Completing the square for a quartic single well

(a) A particle on the line has H = −d²/dx² + V with V = 9x⁴ + x³/2 − x/4 (ħ²/2m = 1). E₀ is its lowest energy. Bound E₀ from below by factorizing H, and from above by a trial state.
(b) As in (a), with V = 9x⁴ + x³/2 − 2x.
(c) As in (a), with V = 9x⁴ + x³/2 − 9x.

Bounds are rounded outwards (lower ones down, upper ones up). Gaps, and the percentages by which bounds miss, come from the rounded numbers as printed.

(a) For real W(x), integrating ‖ψ′ + Wψ‖² by parts gives H = A†A + U, with A = d/dx + W and U = V + W′ − W². As A†A ≥ 0, E₀ ≥ inf U, and a number lies under U if the difference can be written with no negative term.

With W = ax, U = 9x⁴ + x³/2 − a²x² − x/4 + a, and inf U is largest near a = 2.10. For W = 2x,
  W′ = 2 and W² = 4x²
  U = 9x⁴ + x³/2 − 4x² − x/4 + 2
  U − 7/5 = 9x⁴ + x³/2 − 4x² − x/4 + 3/5 = 9(x² + x/36 − 1/4)² + (5/48)(x − 3/5)² + 7x²/18 ≥ 0
so E₀ ≥ 7/5 = 1.4.

Upper bound. The mean energy of any trial state is at least E₀. Take ψ = φ = e^(−3x²/2), so that ψ′/φ = −3x. Averaging over the normalized φ², x is Gaussian with mean 0 and variance 1/6, so ⟨x⟩ = 0, ⟨x²⟩ = 1/6, ⟨x³⟩ = 0 and ⟨x⁴⟩ = 1/12. Then
  kinetic = ⟨9x²⟩ = 3/2
  potential = ⟨9x⁴ + x³/2 − x/4⟩ = 3/4
and E₀ ≤ 3/2 + 3/4 = 9/4 = 2.25.

So 1.40 ≤ E₀ ≤ 2.25, a gap of 38% of the zero-point energy (2.24). Numerically (uncertified) E₀ ≈ 2.205. On the same scale the lower bound misses it by 36%, and the upper by 2.0%. In the numerical state, ⟨A†A⟩ makes up 21% of E₀ − 7/5 and ⟨U − 7/5⟩ the other 79%.

(b) With W = ax, U = 9x⁴ + x³/2 − a²x² − 2x + a, and inf U is largest near a = 1.84. For W = 2x,
  W′ = 2 and W² = 4x²
  U = 9x⁴ + x³/2 − 4x² − 2x + 2
  U − 1/2 = 9x⁴ + x³/2 − 4x² − 2x + 3/2 = 9(x² + x/36 − 1/3)² + (121/72)(x − 6/11)² + 5x²/16 ≥ 0
so E₀ ≥ 1/2 = 0.5.

With W = bx + a, U = 9x⁴ + x³/2 − b²x² − (2ab + 2)x + b − a², and inf U is largest near a = −0.424 and b = 2.20. For W = 12x/5 − 2/5,
  W′ = 12/5 and W² = 144x²/25 − 48x/25 + 4/25
  U = 9x⁴ + x³/2 − 144x²/25 − 2x/25 + 56/25
  U − 6/5 = 9x⁴ + x³/2 − 144x²/25 − 2x/25 + 26/25 = 9(x² + x/36 − 1/3)² + (169/3600)(x + 12/13)² + 67x²/360 ≥ 0
so E₀ ≥ 6/5 = 1.2.

Upper bound. Take ψ = φ = e^(−3(x − 1/8)²/2), so that ψ′/φ = 3/8 − 3x. Averaging over the normalized φ², x is Gaussian with mean 1/8 and variance 1/6, so ⟨x⟩ = 1/8, ⟨x²⟩ = 35/192, ⟨x³⟩ = 33/512 and ⟨x⁴⟩ = 1219/12288. Then
  kinetic = ⟨9x² − 9x/4 + 9/64⟩ = 105/64 − 9/32 + 9/64 = 3/2
  potential = ⟨9x⁴ + x³/2 − 2x⟩ = 3657/4096 + 33/1024 − 1/4 = 2765/4096
and E₀ ≤ 3/2 + 2765/4096 = 8909/4096 < 2.18.

So 1.20 ≤ E₀ ≤ 2.18, a gap of 37% of the zero-point energy (2.66). Numerically (uncertified) E₀ ≈ 2.110. On the same scale the lower bounds 0.50 and 1.20 miss it by 61% and 34%, and the upper by 2.6%. In the numerical state, and for the last W, ⟨A†A⟩ makes up 12% of E₀ − 6/5 and ⟨U − 6/5⟩ the other 88%.

(c) With W = ax², U = (9 − a²)x⁴ + x³/2 + (2a − 9)x, and inf U is largest near a = 2.66. For W = 2x²,
  W′ = 4x and W² = 4x⁴
  U = 5x⁴ + x³/2 − 5x
  U + 9/4 = 5x⁴ + x³/2 − 5x + 9/4 = 5(x² + x/20 − 2/5)² + (319/80)(x − 192/319)² + 7/1276 ≥ 0
so E₀ ≥ −9/4 = −2.25.

With W = bx² + a, U = (9 − b²)x⁴ + x³/2 − 2abx² + (2b − 9)x − a², and inf U is largest near a = −0.539 and b = 3.00. For W = 17x²/6 − 1/2,
  W′ = 17x/3 and W² = 289x⁴/36 − 17x²/6 + 1/4
  U = 35x⁴/36 + x³/2 + 17x²/6 − 10x/3 − 1/4
  U + 9/8 = 35x⁴/36 + x³/2 + 17x²/6 − 10x/3 + 7/8 = (x − 1/2)²[(35/36)(x + 53/70)² + 6313/2520] + (x − 23/72)² + 19/2592 ≥ 0
so E₀ ≥ −9/8 > −1.13.

With W = kx² + bx + a, U = (9 − k²)x⁴ + (1/2 − 2bk)x³ − (2ak + b²)x² + (−2ab + 2k − 9)x + b − a², and inf U is largest near a = −1.34, b = 1.71 and k = 2.16. For W = 11x²/5 + 8x/5 − 13/10,
  W′ = 22x/5 + 8/5 and W² = 121x⁴/25 + 176x³/25 − 79x²/25 − 104x/25 + 169/100
  U = 104x⁴/25 − 327x³/50 + 79x²/25 − 11x/25 − 9/100
  U + 1/8 = (104/25)(x² − 327x/416 + 1/16)² + (5/384)(x − 6/5)² + 353x²/6240 ≥ 0
so E₀ ≥ −1/8 > −0.13.

Upper bound. Take ψ = φ = e^(−2(x − 3/8)²), so that ψ′/φ = 3/2 − 4x. Averaging over the normalized φ², x is Gaussian with mean 3/8 and variance 1/8, so ⟨x⟩ = 3/8, ⟨x²⟩ = 17/64, ⟨x³⟩ = 99/512 and ⟨x⁴⟩ = 705/4096. Then
  kinetic = ⟨16x² − 12x + 9/4⟩ = 17/4 − 9/2 + 9/4 = 2
  potential = ⟨9x⁴ + x³/2 − 9x⟩ = 6345/4096 + 99/1024 − 27/8 = −7083/4096
and E₀ ≤ 2 − 7083/4096 = 1109/4096 < 0.28.

So −0.13 ≤ E₀ ≤ 0.28, a gap of 9.6% of the zero-point energy (4.25). Numerically (uncertified) E₀ ≈ 0.122. On the same scale the lower bounds −2.25, −1.13 and −0.13 miss it by 56%, 29% and 5.9%, and the upper by 3.7%. In the numerical state, and for the last W, ⟨A†A⟩ makes up 30% of E₀ + 1/8 and ⟨U + 1/8⟩ the other 70%.